Entropy of a four-state model with exclusions up to second neighbours on the square lattice

Each site of the infinite square lattice is in one of the states a, b, c, d. Nearest neighbours may not form the pairs cd or dd, and diagonal neighbours may not form the pairs aa or ab, in either order. All allowed configurations have weight 1. Bound κ = lim Z^(1/N), where Z sums these weights on a rectangle of N sites with free boundaries. The entropy per site is ln κ.

Bounds are rounded outwards (lower ones down, upper ones up). Gaps and percentages come from the printed numbers.

Let λₙ and μₙ be the growth factors of Z per row on an open strip and on a cylinder, with rows of n sites. Building Z column by column instead uses a matrix S that is symmetric, because the weights are mirror symmetric. Rayleigh's principle for S, with half of a strip as trial vector, gives κ^(n−m) ≥ λₙ/λₘ for odd m < n, and tr Sⁿ gives κⁿ ≤ μₙ for even n (Calkin–Wilf).

Each growth factor is the top eigenvalue of a transfer matrix T. Rows equivalent under spatial symmetry form one class, as do those joined by a slash, which continue alike. Entry (i, j) sums the weights of all rows of class j that can follow one of class i. Rows that are forbidden, or that nothing can follow, are left out.

Strip of 1, on a/b, c, d: T = [2 1 1; 2 1 0; 2 0 0] has the characteristic factor x² − 4x + 2, so λ₁ = 2 + √2 ≈ 3.4142.
Strip of 2, on aa, ab, ac, bb, bc, bd, cc: T = [0 0 0 0 0 0 1; 0 0 0 0 1 1 1; 0 0 1 0 1 0 1; 0 0 0 1 2 2 1; 0 1 1 1 2 1 1; 0 1 0 1 1 1 0; 1 2 2 1 2 0 1] maps (5, 12, 12, 23, 25, 13, 28) to (28, 66, 65, 127, 138, 73, 154), so 65/12 ≤ λ₂ ≤ 73/13. Numerically, λ₂ ≈ 5.5159. Closing it changes nothing, so μ₂ = λ₂.
Strip of 3, on aaa/aab/aac, aba/abb/abc, abd, aca/acb/acc, bab, bac, bbb, bbc, bbd, bcb, bcc, bdb, cac, cbc, cbd, ccc, dbd: T = [0 0 0 0 0 0 0 0 0 0 0 0 0 0 0 1 0; 0 0 0 0 0 0 0 0 0 1 2 1 0 0 0 1 0; 0 0 0 0 0 0 0 0 0 1 1 1 0 0 0 0 0; 0 0 0 5 0 0 0 0 0 1 2 0 0 0 0 1 0; 0 0 0 0 0 0 0 0 0 0 0 0 0 1 2 1 1; 0 0 0 0 0 0 0 0 0 0 0 0 0 1 1 1 0; 0 0 0 0 0 0 1 2 2 1 2 1 0 1 2 1 1; 0 0 0 0 0 0 1 2 1 1 2 1 0 1 1 1 0; 0 0 0 0 0 0 1 1 1 1 1 1 0 0 0 0 0; 0 5 2 5 0 0 1 2 2 1 2 0 0 1 2 1 1; 0 5 1 5 0 0 1 2 1 1 2 0 0 1 1 1 0; 0 5 2 0 0 0 1 2 2 0 0 0 0 1 2 0 1; 0 0 0 0 0 0 0 0 0 0 0 0 1 1 0 1 0; 0 0 0 0 1 2 1 2 0 1 2 1 1 1 0 1 0; 0 0 0 0 1 1 1 1 0 1 1 1 0 0 0 0 0; 5 5 0 5 1 2 1 2 0 1 2 0 1 1 0 1 0; 0 0 0 0 1 0 1 0 0 1 0 1 0 0 0 0 0] maps (5, 23, 13, 35, 13, 10, 45, 40, 22, 68, 62, 33, 9, 40, 22, 63, 13) to (63, 288, 163, 430, 160, 125, 554, 497, 270, 837, 767, 407, 112, 495, 271, 777, 159), so 159/13 ≤ λ₃ ≤ 63/5. Numerically, λ₃ ≈ 12.355.
Cylinder of 3, on aaa/aab/aac, abb/abc, acc, bbb, bbc, bbd, bcc, ccc: T = [0 0 0 0 0 0 0 1; 0 0 0 0 0 0 1 1; 0 0 1 0 0 0 1 1; 0 0 0 1 3 3 3 1; 0 0 0 1 3 2 3 1; 0 0 0 1 2 2 1 0; 0 3 1 1 3 1 3 1; 7 9 3 1 3 0 3 1] maps (5, 9, 10, 39, 37, 20, 39, 48) to (48, 87, 97, 375, 355, 192, 372, 461), so 372/39 ≤ μ₃ ≤ 97/10. Numerically, μ₃ ≈ 9.5873.
Cylinder of 4, on aaaa/aaab/aaac/aabb/aabc/aacc, abab/abbb/abcb, abac/abbc/abcc, abdb, acac/acbc/accc, bbbb, bbbc, bbbd, bbcc, bcbc, bcbd, bccc, bdbd, cccc: T = [0 0 0 0 0 0 0 0 0 0 0 0 0 1; 0 0 0 0 0 0 0 0 0 1 2 2 1 1; 0 0 0 0 0 0 0 0 0 1 1 2 0 1; 0 0 0 0 0 0 0 0 0 1 2 1 1 0; 0 0 0 0 5 0 0 0 0 1 0 2 0 1; 0 0 0 0 0 1 4 4 4 2 4 4 2 1; 0 0 0 0 0 1 4 3 4 2 3 4 1 1; 0 0 0 0 0 1 3 3 2 1 2 1 1 0; 0 0 0 0 0 1 4 2 4 2 2 4 0 1; 0 5 10 2 5 1 4 2 4 2 2 4 1 1; 0 5 5 2 0 1 3 2 2 1 2 1 1 0; 0 5 10 1 5 1 4 1 4 2 1 4 0 1; 0 5 0 2 0 1 2 2 0 1 2 0 1 0; 25 10 20 0 10 1 4 0 4 2 0 4 0 1] maps (14, 66, 55, 41, 63, 225, 209, 115, 193, 257, 142, 239, 90, 297) to (297, 1406, 1174, 870, 1347, 4808, 4461, 2453, 4114, 5481, 3025, 5093, 1916, 6340), so 297/14 ≤ μ₄ ≤ 1347/63. Numerically, μ₄ ≈ 21.327.

Each eigenvalue lies between a Rayleigh quotient and the largest ratio (Tv)ᵢ/vᵢ of a positive vector (Collatz–Wielandt), and what follows uses those enclosures unrounded, or the exact values. The table takes the best m, and gives the least gap so far in ln κ over the entropy, Δ ≈ 0.757 per site. The time at n = 5 includes finding μ₅.
n | m | κ ≥ | κ ≤ | gap/Δ | time
2 | 1 | 1.6155 | 2.3486 | 49% | <0.01 s
3 | 1 | 1.9022 | – | 28% | <0.01 s
4 | 3 | 2.0709 | 2.1490 | 4.9% | <0.01 s
5 | 3 | 2.1112 | – | 2.3% | 0.01 s
6 | 5 | 2.1219 | 2.1348 | 0.80% | 0.05 s
7 | 5 | 2.1291 | – | 0.35% | 0.06 s
8 | 7 | 2.13098 | 2.13319 | 0.14% | 1 s
9 | 7 | 2.13227 | – | 0.057% | 2 s

Parity matters here: λ₃/λ₂ = 2.240 exceeds κ and μ₃^(1/3) = 2.1244 is below κ. The trial vector may also weight the states a, b, c, d along each side of the strip: (1, 4, 4, 2) lifts √(λ₃/λ₁) from 1.9022 to 2.1259, and (1, 3, 3, 2) lifts √(λ₅/λ₃) from 2.11127 to 2.13254.

Altogether 2.13254 ≤ κ ≤ 2.13319, so 0.75731 ≤ ln κ ≤ 0.75762. Averaging each interaction independently, like Pauling, gives κ ≈ 4 × (13/16)² × 169/256 = 1.7432, whose logarithm lies 27% of Δ below the lower bound.